Grand potential of free fermions on the hyperhoneycomb lattice at T = 1/4

The infinite hyperhoneycomb lattice has sites A, B, C and D in each cell (r₁,r₂,r₃). The bonds are A–B, A–B(0,−1,0), A–D(0,0,−1), B–C, C–D, C–D(−1,0,0) and their translates, where a bare letter means cell 0. Spinless fermions hop with the one-particle matrix h, whose elements are −1 on every bond, with site energies 2 measured from the chemical potential. With Boltzmann's constant 1, bound W = 1 − T ln 2 − Ω, where Ω is the grand potential per site.

Bounds are rounded outwards (lower ones down, upper ones up), and the gaps between them come from the printed numbers.

Over h's eigenvalues ε, Ω = ⟨ε⟩/2 − T⟨ln 2cosh(ε/2T)⟩. So W is the mean of g(x) = (1/4) ln cosh(2√x) over the spectrum of x = h². As a sum of T ln(1 + x/ν²) over Matsubara frequencies ν, g has derivatives of alternating sign. The largest absolute row sum of h is 5, so x ≤ 25.

Summing the squares in a row of hᵏ gives the diagonal of h²ᵏ.
h²: 2² + 3×1² = 7; h⁴: 7² + 3×4² + 6×1² = 103; h⁶: 26² + 3×17² + 6×6² + 12×1² = 1771; h⁸: 103² + 3×72² + 6×31² + 12×8² + 24×1² = 32719.

For k = 0, 1, …, the moments mₖ = ⟨xᵏ⟩ begin 1, 7, 103, 1771, 32719, 630807, 12517987, 253840111. The means of (25 − x)xᵏ begin 18, 72, 804, 11556, 187168, 3252188.

A Gauss, Radau or Lobatto rule replaces the spectrum by a few weighted nodes with the same moments up to order K, fixing none, one or both ends of x's range as nodes. The others are the roots of a polynomial that is orthogonal under the weight which vanishes at those ends. The rule integrates a Hermite interpolant of g, whose remainder has one sign, so rules with a node at 0 give lower bounds and the others upper bounds.
K = 1: Lobatto gives (18/25) g(0) + (7/25) g(25), so W ≥ 0.651.
   Gauss gives g(7), so W ≤ 1.150.
K = 2: Radau gives (54/103) g(0) + (49/103) g(103/7), so W ≥ 0.829.
   Radau gives (6/7) g(4) + (1/7) g(25) ≈ 0.7087 + 0.3324, so W ≤ 1.042.
K = 3: Lobatto gives (774/1675) g(0) + 0.4661 g(67/6) + (149/2075) g(25) ≈ 0 + 0.698 + 0.167, so W ≥ 0.865.
   Gauss, from the roots of 9x² − 175x + 298, gives 0.6737 g(1.886) + 0.3263 g(17.56) ≈ 0.347 + 0.627, so W ≤ 0.974.
K = 4: Radau, from the roots of 149x² − 3885x + 19468, gives 0.3914 g(0) + 0.3788 g(6.768) + 0.2298 g(19.31) ≈ 0 + 0.427 + 0.465, so W ≥ 0.892.
   Radau, from the roots of 129x² − 2085x + 2578, gives 0.61123 g(1.3491) + 0.3479 g(14.81) + 0.04086 g(25) ≈ 0.251 + 0.609 + 0.095, so W ≤ 0.955.
K = 5: Lobatto, from the roots of 3867x² − 87189x + 352957, gives 0.3609 g(0) + 0.3515 g(5.289) + 0.2646 g(17.26) + 0.02296 g(25) ≈ 0 + 0.343 + 0.504 + 0.053, so W ≥ 0.900.
   Gauss, from the roots of 3810x³ − 119799x² + 895595x − 677378, gives 0.5328 g(0.8505) + 0.2937 g(10.30) + 0.1735 g(20.29) ≈ 0.157 + 0.420 + 0.361, so W ≤ 0.938.
K = 6: Radau, from the roots of 1016067x³ − 38601270x² + 412304072x − 1049880917, gives 0.3241 g(0) + 0.3108 g(3.708) + 0.2353 g(13.25) + 0.129789 g(21.0357) ≈ 0 + 0.2454 + 0.3875 + 0.2751, so W ≥ 0.908.
   Radau, from the roots of 530781x³ − 14769585x² + 93736321x − 55998556, gives 0.4964 g(0.6655) + 0.2772 g(8.491) + 0.2124 g(18.67) + 0.01400 g(25) ≈ 0.121 + 0.356 + 0.422 + 0.033, so W ≤ 0.932.

Gaps are relative to the last row's midpoint, W ≈ 0.920, and some odd K are skipped.
K | W ≥ | W ≤ | gap/W
6 | 0.908 | 0.932 | 2.6%
7 | 0.912 | 0.928 | 1.7%
8 | 0.9156 | 0.9256 | 1.1%
10 | 0.9183 | 0.9228 | 0.49%
12 | 0.9193 | 0.9214 | 0.23%
14 | 0.91988 | 0.92082 | 0.10%
These rules and 14 exact moments took 0.5 s. The high-temperature series begins 7/2 − 103/3 + 28336/45 − 4449784/315 ≈ −13527, with growing terms. At K = 8, knowing only x ≤ 50 gives W ≤ 0.9269, and having no ceiling W ≤ 0.9277, which multiply the gap by 1.1 and 1.2.

The derivatives of ½√x tanh(√x/2T) and of √x alternate too. At K = 14, the first gives the energy −0.0591 ≤ ⟨H − μN⟩ ≤ −0.0544 per site, hence for the entropy s = (⟨H − μN⟩ − Ω)/T, 0.136 ≤ s ≤ 0.159. The second gives −0.081 ≤ Ω ≤ −0.060 at T = 0.